Delsarte–Yudin and Cohn–Woo three-point bounds for 5 axes on ℝP² with the long-range repulsion −r^(3/2)

N = 5 undirected axes in ℝ³ act as classical particles. Two at an angle θ have the distance r = sin θ. The energy E sums −r^(3/2) over all 10 pairs, and E₀ is its minimum.

Bounds are rounded outwards (lower ones down, upper ones up). The percentages that pairs and triples leave or close come from the printed bounds, and shares of the slack are rounded so that they add up.

With t = cos²θ, a pair has f(t) = −(1 − t)^(3/4). The zonal polynomials of ℝP² are P₁ = (3t − 1)/2, P₂ = (35t² − 30t + 3)/8, P₃ = (231t³ − 315t² + 105t − 5)/16, P₄ = (6435t⁴ − 12012t³ + 6930t² − 1260t + 35)/128, … By the addition theorem, each structure factor S_k = 1 + (2/5) Σ_pairs P_k(t) is a sum of squares. For h = Σ c_k P_k,
E = 12.5 c₀ − 2.5 h(1) + Σ_pairs (f − h) + 2.5 Σ_(k≥1) c_k S_k,
so E₀ ≥ 12.5 c₀ − 2.5 h(1) if h ≤ f and c₁, c₂, … ≥ 0.

Where should h touch f? The uniform moments are ⟨t^j⟩ = 1/3, 1/5, … If S₁ to S_m vanished, a particle's 4 partners would have Σ t^j = 5⟨t^j⟩ − 1 = 2/3, 0, … up to j = m. Rule m, the Gauss or Radau quadrature for these sums, puts w partners at each root t of a polynomial. As f's derivatives are nonnegative, its Hermite interpolant there is an h ≤ f. Each has c_k ≥ 0, and proves E₀ ≥ 2.5 Σ w f. The last column is the rule's own 1 + Σ w P_(m+1)(t), which no real configuration can make negative. All entries are calculated from the unrounded t and w.
m | polynomial | t (w) | f(t) | lower bound | S_(m+1)
1 | 6t − 1 | 1/6 (4) | −0.8722 | −8.7220 | 0.49
At m = 2, the rule has a root outside (0, 1). Rule 1 has S₃ = 2.2, S₄ = −0.036, S₅ = 1.3, S₆ = 1.5, S₇ = 0.14. Imposing S_k ≥ 0 up to k = 12 gives −8.7216.

The tangent at t = 0.2 is, to 5 decimals,
h = −0.8459 + 0.79303(t − 0.2)
= −1.0045 + 0.79303t
= −0.74016 + 0.52869 P₁.
Here f − h = (t − 0.2)² f⁽²⁾(ξ)/2 ≥ 0, h(1) = −0.21147 and E₀ ≥ −8.724.

Rule 1 needs equiangular axes with Σ_z (x·z)(z·y) = (5/3) x·y. Among the 3 triangles on a pair, positive minus negative products of cosines would number (−1/3)/√t = −0.8165, so 1.0918 would be positive, which isn't an integer. About one particle, each of its partners would see others at azimuthal cosines 0.29 (×1.092), −0.69 (×1.908), so (from the unrounded values) their structure factors on S¹ would start 0, 0, 1.6, −0.48, 3.26, 1.48, first negative at k = 4.

For three distinct particles x, y, z let u = x·y, v = x·z, p = y·z − uv and q = (1 − u²)(1 − v²). The zonal polynomials of the azimuths about x become Q₀ = 1, Q₁ = p, Q₂ = 2p² − q, Q₃ = 4p³ − 3pq, Q₄ = 8p⁴ − 8p²q + q², Q₅ = 16p⁵ − 20p³q + 5pq², … Averaged over triples, for i, j of the parity of k, M_k[i, j] = 3⟨u^i v^j Q_k⟩ + ⟨u^(i+j) (1 − u²)^k⟩ is positive semidefinite, by the same addition theorem, and the Gram determinant requires q ≥ p². A semidefinite program adds this up to total degree D, and interval arithmetic verifies its bound.
D | moments | nearest shells t (w) with w > 0.06, uncertified | lower bound | seconds
8 | 14 | 0 (0.4), 0.18 (3.6) | −8.7165 | 0.1
12 | 33 | 1×10⁻⁵ (0.1), 0.09 (1), 0.18 (2.7), 0.41 (0.2) | −8.71440 | 0.2
16 | 63 | 6×10⁻⁵ (0.4), 0.12 (1.2), 0.19 (2.1), 0.36 (0.3) | −8.71368 | 0.9
20 | 107 | 0.003 (0.3), 0.1 (1), 0.18 (2), 0.27 (0.4), 0.36 (0.2) | −8.71334 | 3.4

The best of 1000 numerical descents has, numerically, the point group D5d and the same distances around every particle. Its pairs lie at t = 0.048 (×5), 0.285 (×5), where f = −0.9637, −0.7772 (at the unrounded t). Its verified energy gives −8.71334 ≤ E₀ ≤ −8.70449. Random positions average −7.189, so the correlation energy (the amount that the upper bound saves) is 1.515. Pairs alone leave 1.1% of the correlation energy. Triples close 29.8% of that at D = 8, 42.1% at D = 12, 46.3% at D = 16 and 48.3% at D = 20, leaving 0.58%.

At D = 8 the gain over pairs (uncertified) falls to 83% without M₀, 26% without M₁, under 1% without M₂ and under 1% without M₄. It stays above 95% without any one of q ≥ p² and M₃. At D = 20, S₁ to S₅ are 0.00036, 0.60, 1.9, 0.38, 1.1 in the relaxed optimum and 0.00060, 0.73, 1.5, 0.88, 0.84 in the trial. On the trial, the certificate's slack comes from M₄ (66%), M₆ (13%), M₇ (12%), penalized triangles (7%) and smaller terms (2%). No pair's slack can exceed the gap, so interval bounds on it show that a ground state has every r ≥ 0.01.